Low levels of a Coulomb, logarithmic and linear potential for bottomonium, bounded by tangent power laws

In the continuum in three dimensions, H = −0.2∇² + V(r), in GeV and GeV⁻¹, for two quarks of mass 5, with V(r) = −0.25/r + 0.2 ln r + 0.1r. A level (n,ℓ) has n radial nodes and angular momentum ℓ. Bound (0,0), (0,1), (0,2), (1,1), (2,0), (1,2), (2,1), (1,3) and (3,0), with errors relative to each level's kinetic energy.

Bounds are rounded outwards (lower ones down, upper ones up). Errors and gaps come from the printed numbers.

Here V′ = 0.05(5/r² + 4/r + 2) is positive, and V″ = −0.1(5 + 2r)/r³. If V is a convex function of h(r), each tangent c + a h lies below V and bounds every level from below, by min–max. Concavity gives upper bounds. Any contact radius t is valid. The tables round the best t, and give the tangent's a and c, the level in the potential a h, and the bound that results. Errors are measured from the middle of the node count's intervals, in the last table.

For h = −1/r, rV″ + 2V′ = 0.2/r + 0.2 is positive, so V is convex in h. Then a = 0.05(5 + 4t + 2t²) and c = 0.2(1 + t + ln(t)). The Coulomb levels give E ≥ c − 1.25a²/N², with N = n + ℓ + 1. This is best where t³V′ = 0.05t(5 + 4t + 2t²) equals 0.4N².
level | N | t | a | c | level of a h | lower | error
(0,0) | 1 | 0.83 | 0.4849 | 0.3287 | −0.2939 | 0.034 | 25%
(0,1) | 2 | 1.76 | 0.9118 | 0.6651 | −0.2598 | 0.405 | 20%
(0,2) | 3 | 2.6 | 1.446 | 0.9111 | −0.2904 | 0.620 | 16%
(1,1) | 3 | 2.6 | 1.446 | 0.9111 | −0.2904 | 0.620 | 44%
(2,0) | 3 | 2.6 | 1.446 | 0.9111 | −0.2904 | 0.620 | 64%
(1,2) | 4 | 3.3 | 1.999 | 1.0988 | −0.3122 | 0.786 | 37%
(2,1) | 4 | 3.3 | 1.999 | 1.0988 | −0.3122 | 0.786 | 56%
(1,3) | 5 | 3.9 | 2.551 | 1.2522 | −0.3254 | 0.926 | 32%
(3,0) | 4 | 3.3 | 1.999 | 1.0988 | −0.3122 | 0.786 | 71%

For h = r², rV″ − V′ = −0.75/r² − 0.4/r − 0.1 is negative, so V is concave in h. Then a = 0.025(5 + 4t + 2t²)/t³ and c = 0.025(−15/t − 4 + 2t + 8 ln(t)). The oscillator gives E ≤ c + M√(0.2a), with M = 4n + 2ℓ + 3. This is best where t³V′ = 0.05t(5 + 4t + 2t²) equals 0.1M².
level | M | t | a | c | level of a h | upper | error
(0,0) | 3 | 1.31 | 0.1520 | −0.2668 | 0.5231 | 0.257 | 47%
(0,1) | 5 | 2.2 | 0.05513 | −0.0028 | 0.5250 | 0.523 | 23%
(0,2) | 7 | 2.9 | 0.034257 | 0.12863 | 0.57941 | 0.709 | 14%
(1,1) | 9 | 3.6 | 0.02428 | 0.2320 | 0.6272 | 0.860 | 32%
(2,0) | 11 | 4.2 | 0.01926 | 0.3077 | 0.6827 | 0.991 | 43%
(1,2) | 11 | 4.2 | 0.01926 | 0.3077 | 0.6827 | 0.991 | 24%
(2,1) | 13 | 4.8 | 0.015887 | 0.3756 | 0.7328 | 1.109 | 33%
(1,3) | 13 | 4.8 | 0.015887 | 0.3756 | 0.7328 | 1.109 | 19%
(3,0) | 15 | 5.4 | 0.013482 | 0.4378 | 0.7789 | 1.217 | 39%

For h = r, V″ = −0.1(5 + 2r)/r³ is negative, so V is concave in h. Then a = 0.05(5/t² + 4/t + 2) and c = 0.1(−5/t − 2 + 2 ln(t)). By scaling, E ≤ c + 0.2ε(5a)^(2/3), where ε is a node-count bound for −∇² + r.
level | ε | t | a | c | level of a h | upper | error
(0,0) | 2.3382 | 1.2 | 0.4403 | −0.5802 | 0.7914 | 0.212 | 32%
(0,1) | 3.3613 | 2.1 | 0.25193 | −0.2897 | 0.7841 | 0.495 | 12%
(0,2) | 4.2482 | 2.8 | 0.2033 | −0.1726 | 0.8590 | 0.687 | 6.6%
(1,1) | 4.8845 | 3.4 | 0.18045 | −0.1023 | 0.9122 | 0.810 | 16%
(2,0) | 5.5206 | 3.9 | 0.16772 | −0.0560 | 0.9819 | 0.926 | 24%
(1,2) | 5.6298 | 4 | 0.165625 | −0.0477 | 0.9929 | 0.946 | 11%
(2,1) | 6.2077 | 4.5 | 0.15679 | −0.0103 | 1.0556 | 1.046 | 15%
(1,3) | 6.3322 | 4.6 | 0.15529 | −0.0035 | 1.0699 | 1.067 | 7.5%
(3,0) | 6.7868 | 5 | 0.15000 | 0.0219 | 1.1205 | 1.143 | 20%

A validated node count gives the true levels. They are shown with the gap between the best bounds above, the uncertified kinetic energy and mean radius, and the local power 1 + rV″/V′ there:
level | E between | envelope gap | ⟨T⟩ | ⟨r⟩ | power
(0,0) | 0.1119 and 0.1120 | 57% | 0.310 | 1.13 | −0.20
(0,1) | 0.4610 and 0.4611 | 33% | 0.274 | 2.04 | 0.15
(0,2) | 0.6677 and 0.6678 | 23% | 0.290 | 2.81 | 0.34
(1,1) | 0.7589 and 0.7590 | 60% | 0.317 | 3.31 | 0.42
(2,0) | 0.8428 and 0.8429 | 88% | 0.346 | 3.78 | 0.48
(1,2) | 0.9101 and 0.9102 | 47% | 0.338 | 3.96 | 0.51
(2,1) | 0.9899 and 0.9900 | 72% | 0.363 | 4.42 | 0.55
(1,3) | 1.0399 and 1.0400 | 39% | 0.361 | 4.57 | 0.57
(3,0) | 1.0638 and 1.0639 | 92% | 0.390 | 4.86 | 0.59

Of the eight steps between these levels in order of energy, the envelopes prove (0,0) < (0,1) and (0,1) < (0,2). Convexity in −1/r itself (Baumgartner–Grosse–Martin) puts (1,1) above (0,2), (2,0) above (1,1), (2,1) above (1,2) and (3,0) above (2,1), in fact by 0.091, 0.084, 0.080 and 0.074. Concavity in r² puts (2,0) below (1,2) and (2,1) below (1,3), in fact by 0.067 and 0.050.